Weighted clusters for the spin-1 bilinear-biquadratic model on a six-coordinated trigonal net, J = (0.8, 1, 0.5), b = 0.8

Spins 1 sit on an infinite six-coordinated trigonal net. Its 3D cell has three sites (A1 to A3), and A1(1,0,0) is A1 shifted by (1,0,0) cells. Each cell's nine bonds form three symmetry classes:
class 1, J₁ = 0.8: A1–A2, A1–A3, A2–A3 (making triangles)
class 2, J₂ = 1: A1–A1(1,0,0), A2–A2(0,0,1), A3–A3(0,1,0) (making chains)
class 3, J₃ = 0.5: A1–A2(−1,1,−1), A1–A3(−1,1,1), A2–A3(1,1,1) (making chains)
H = Σ J [Sᵢ·Sⱼ + b (Sᵢ·Sⱼ)²] counts each bond once, with b = 0.8 and ħ = 1. Bound the ground-state energy per site, e.

Bounds are rounded outwards (lower ones down, upper ones up). Unless stated otherwise, gaps and percentages come from the printed numbers.

Let c₁, c₂, c₃ be the means of ⟨S·S⟩ over each class and q₁, q₂, q₃ those of ⟨(S·S)²⟩ over each class. Then e = 0.8 c₁ + c₂ + 0.5 c₃ + 0.64 q₁ + 0.8 q₂ + 0.4 q₃. One bond has S·S = −2, −1, 1 at total spin 0, 1, 2, with levels 0.96, −0.16, 1.44 in class 1; 1.2, −0.2, 1.8 in class 2; 0.6, −0.1, 0.9 in class 3. Term by term, e ≥ −0.16 − 0.2 − 0.1 = −0.4600.

Any state bounds e from above. These repeat a unit along the given cell vectors, perhaps with commuting or disjoint gates on top, so that interval arithmetic can evaluate them on the infinite lattice.
optimized unit | repeated by | e ≤
twelve unentangled spins | (1,1,1) (1,−1,1) (1,−1,−1) | 1.5347
two 10-site and two 2-site clusters | (2,0,0) (0,2,0) (0,0,2) | 1.3747
one 9-site cluster joined by three 3-site gates | (1,0,1) (1,−1,−1) (0,1,−1) | 1.2879

For Anderson's cluster bound, spread one cell's total couplings, 2.4 for c₁, 3 for c₂, 1.5 for c₃, 1.92 for q₁, 2.4 for q₂ and 1.2 for q₃, over the matching terms in a cluster, to make an operator W. Averaged over its symmetry copies, ⟨W⟩ = 3e in the ground state, so e ≥ λ/3 for its lowest eigenvalue λ. The weights can be tuned, and other terms added with weights that cancel over equivalent places, since neither changes that average. These are five of 38 clusters tried with tuned weights, each the best trade-off of bound and simplicity in its size range, except IV, picked as a weaker contrast:
I, A1 with four of its six neighbours: A1, A2, A3, A3(−1,1,1), A1(−1,0,0)
II, A1 with five of its six neighbours: A1, A2, A3, A3(−1,1,1), A1(−1,0,0), A1(1,0,0)
III, A1 with its six neighbours and one further site: A1, A2, A3, A3(−1,1,1), A1(−1,0,0), A1(1,0,0), A2(−1,1,−1), A2(−1,0,0)
IV, a class-2 bond with six of its ten neighbours: A1, A1(1,0,0), A2, A3, A3(1,0,0), A2(1,0,0), A3(0,1,1), A2(0,1,−1)
V, A1 with its six neighbours and two further sites: A1, A2, A3, A3(−1,1,1), A1(−1,0,0), A1(1,0,0), A2(−1,1,−1), A2(−1,0,0), A3(−1,0,0)

The table has certified lower bounds on e, with the number of free weights in brackets. The gap is from a row's best bound to the best trial state's energy, relative to 1.1654, that state's depth below the infinite-temperature energy 184/75.
cluster | sites | bonds by class | equal weights | tuned weights | added pair terms | added four-site terms | gap | seconds
I | 5 | 3+1+1 | 0.1721 | 0.3983 (4) | none free | none free | 76% | <0.1
II | 6 | 3+2+1 | 0.5902 | 0.7972 (6) | none free | none free | 42% | 0.1
III | 8 | 4+2+2 | 0.6309 | 0.8548 (10) | 0.8646 (14) | none free | 36% | 1
IV | 8 | 6+1+2 | 0.3731 | 0.5710 (12) | none free | none free | 62% | 0.8
V | 9 | 6+2+2 | 0.5460 | 0.8608 (14) | 0.8698 (20) | not run | 36% | 6
On V, tuned weights close 42% of the gap from 0.5460 and added pair terms 1.2%. The 6 sites of II beat the 8 of IV by 0.2262.

Number the sites of III from 1 to 8. Each row's terms share its weight evenly.
for | terms | equal weight | mean in a ground state of that W | tuned weight
c₁ | 1–2 | 0.6 | −0.354 | 1.105
c₁ | 1–3 | 0.6 | −0.354 | 1.105
c₁ | 2–3 | 0.6 | −1.000 | 0.07
c₁ | 5–8 | 0.6 | −0.903 | 0.12
c₂ | 1–5 | 1.5 | −0.704 | 1.586
c₂ | 1–6 | 1.5 | −0.882 | 1.414
c₃ | 1–4 | 0.75 | −0.618 | 0.75
c₃ | 1–7 | 0.75 | −0.618 | 0.75
q₁ | 1–2 | 0.48 | 1.353 | 0.929
q₁ | 1–3 | 0.48 | 1.353 | 0.929
q₁ | 2–3 | 0.48 | 1.000 | −0.033
q₁ | 5–8 | 0.48 | 1.080 | 0.095
q₂ | 1–5 | 1.2 | 1.280 | 1.241
q₂ | 1–6 | 1.2 | 1.066 | 1.159
q₃ | 1–4 | 0.6 | 1.377 | 0.6
q₃ | 1–7 | 0.6 | 1.377 | 0.6
Equal weights let c₁ be −1.000 on 2–3 but −0.354 on the equivalent 1–3. Tuning gives these two terms the weights 0.070 and 1.1, and both means become −0.528 in a mixture of the tuned W's lowest states. For total Sᶻ = 0, 1, 2, 3, 4, W's lowest levels are 2.5643, 2.5643, 2.5643, 2.5644, 2.5644, and no other sector goes below the least of them. With these rounded weights, interval Cholesky factorization proves W ≥ 2.5642, so e ≥ 0.8547. The table's 0.8548 comes from a separate certificate, with the weights tuned to seven decimals.

That optimum still tells apart operators that the lattice makes equivalent. Added terms equalize the sets (a), (b) and (c) in turn, each the best of up to four tried, using three of the four further free weights.
set | added terms | mean just before its turn | weight
(a) | S·S on 4–7 | 0.959 | 0.056
(a) | S·S on 6–8 | 0.099 | −0.056
(b) | (S·S)² on 4–7 | 1.302 | 0.026
(b) | (S·S)² on 6–8 | 1.128 | −0.026
(c) | (S·S)² on 1–8 | 1.426 | 0.036
(c) | (S·S)² on 2–6 | 1.262 | −0.036
The 16 earlier weights are now 1.158, 1.091, 0.071, 0.08, 1.502, 1.498, 0.751, 0.749, 0.981, 0.92, −0.028, 0.047, 1.197, 1.203, 0.601, 0.599. With this rounding, W ≥ 2.5882, so e ≥ 0.8627, a gain of 0.008. With unrounded weights, the three steps bring 74%, 16% and 10% of the gain. The table's 0.8646 comes from a separate certificate, with all 14 free weights tuned to seven decimals.

The best lower bound is the table's entry for V with added pair terms, whose certificate isn't printed. So 0.8698 ≤ e ≤ 1.2879, which is 0.2468 to 0.6649 below the unentangled state's 1.5347. Diagonalizing 9 sites with periods (1,1,−1) (1,0,1) (0,1,1) gives an uncertified 0.9349.
uncertified mean | optimum of cluster V | best trial state | difference × coefficient in e
c₁ | −0.5374 | −0.4131 | 0.0994
c₂ | −0.7882 | −0.7137 | 0.0745
c₃ | −0.4852 | −0.3265 | 0.0794
q₁ | 1.2716 | 1.3612 | 0.0573
q₂ | 1.1813 | 1.2952 | 0.0911
q₃ | 1.4294 | 1.4700 | 0.0162
The last column adds up to 0.4179, which differs from cluster V's gap of 0.4181 owing to rounding.

Retuning cluster III, without added terms, at other values of b gives these bounds, beside some of its uncertified means:
b | e ≥ | q₁ | q₂ | q₃
0.2 | −1.4193 | 1.55 | 2.26 | 2.02
0.4 | −0.5482 | 1.44 | 2.04 | 1.94
0.6 | 0.2228 | 1.28 | 1.62 | 1.71
1 | 1.4174 | 1.19 | 1.07 | 1.20
1.2 | 1.9147 | 1.10 | 1.03 | 1.04
1.6 | 2.8678 | 1.03 | 1.01 | 1.02
Used as a trial state at another b, the original ground state has energy e + (0.8 q₁ + q₂ + 0.5 q₃)(b − 0.8), which can't be below that row's bound. Since e ≤ 1.2879, b = 0.2 gives 0.8 q₁ + q₂ + 0.5 q₃ ≤ (−1.4193 − 1.2879)/(−0.6) ≤ 4.512.